The best order of 5 unequal line charges in a linear harmonic trap

5 classical particles move on the x axis: 2 of kind A (charge q = 1, trap energy 0.5x² + 0.1x), 2 of kind B (charge q = 1, trap energy 0.5x² − 0.1x) and 1 of kind C (charge q = 2, trap energy x²). A pair at distance r adds −qq′ ln r. Find the order in the ground state, and enclose its energy E₀.

Bounds, including the cost of other orders, are rounded outwards (lower ones down, upper ones up), and the closest rival's energy down and its slack up. Percentages come from the printed bounds.

In a fixed order each pair energy is convex in x′ − x, so it lies above its tangent at trial positions, a constant force qq′/r. The particles then decouple. With G the net force on one from the others and the linear term, minimizing kx²/2 − Gx, where k = q, gives E ≥ E_trial − Σ (kx − G)²/(2k) for that whole order. Take AACBB at −2.4, −1.3, 0, 1.3, 2.4. For each later particle, a row gives the distance, the pair energy and the force on that particle.
A₁ | 1.1, −0.095, 0.909 | 2.4, −1.751, 0.833 | 3.7, −1.308, 0.27 | 4.8, −1.569, 0.208
A₂ | 1.3, −0.525, 1.538 | 2.6, −0.956, 0.385 | 3.7, −1.308, 0.27
C₃ | 1.3, −0.525, 1.538 | 2.4, −1.751, 0.833
B₄ | 1.1, −0.095, 0.909
particle | G | kx | slack
A₁ | −2.32 | −2.4 | 0.0032
A₂ | −1.384 | −1.3 | 0.0035
C₃ | 0 | 0 | 0
B₄ | 1.384 | 1.3 | 0.0035
B₅ | 2.32 | 2.4 | 0.0032
The rows' pair energies sum to −4.723 − 2.789 − 2.276 − 0.095, and the trap adds 6.710. The minimum for AACBB is therefore in [−3.187, −3.172].

trial for AACBB | lower | upper | gap/(Σ_pairs qq′)
equal spacing 1.2 from −2.4, matched to the equilibrium | −3.33 | −3.12 | 1.5%
equilibrium rounded to 0.1 | −3.187 | −3.172 | 0.11%
equilibrium rounded to 0.01 | −3.17656 | −3.17643 | 0.00093%
equilibrium rounded to 0.001 | −3.1764726 | −3.1764701 | 1.8×10⁻⁵%
Here Σ_pairs qq′ = 14.

The closest rival, AABCB, taken at −2.4, −1.3, −0.4, 0.9, 2.3, has the unbalanced forces 0.072, −0.189, 0.202, −0.175, 0.089, so it can't go below its energy less its slack, −2.968 − 0.053 = −3.021. Certifying all 30 orders at their equilibria, in interval arithmetic, took 0.02 s. The table has the lowest 14 and the highest two.
rank | order | spacings | E, at least
1 | AACBB | 1.05, 1.32, 1.32, 1.05 | −3.1764709
2 | AABCB | 1.04, 0.98, 1.24, 1.45 | −2.979
3 | ACABB | 1.45, 1.24, 0.98, 1.04 | −2.979
4 | ABACB | 1.08, 0.89, 1.27, 1.46 | −2.793
5 | ACBAB | 1.46, 1.27, 0.89, 1.08 | −2.793
6 | AABBC | 1.04, 0.96, 0.90, 1.28 | −2.682
7 | CAABB | 1.28, 0.90, 0.96, 1.04 | −2.682
8 | ABCAB | 1.10, 1.26, 1.26, 1.10 | −2.662
9 | ACBBA | 1.46, 1.28, 0.92, 0.97 | −2.588
10 | BAACB | 0.97, 0.92, 1.28, 1.46 | −2.588
11 | ABABC | 1.07, 0.88, 0.93, 1.28 | −2.498
12 | CABAB | 1.28, 0.93, 0.88, 1.07 | −2.498
13 | ABCBA | 1.10, 1.26, 1.29, 0.99 | −2.454
14 | BACAB | 0.99, 1.29, 1.26, 1.10 | −2.454
29 | BCBAA | 1.38, 1.26, 0.88, 1.01 | −1.88
30 | BBCAA | 1.03, 1.24, 1.24, 1.03 | −1.74
The first equilibrium's energy is at most −3.1764708. So −3.1764709 ≤ E₀ ≤ −3.1764708, and the ground state is AACBB. Any other order costs at least 0.19 more, about 1.4% of Σ_pairs qq′.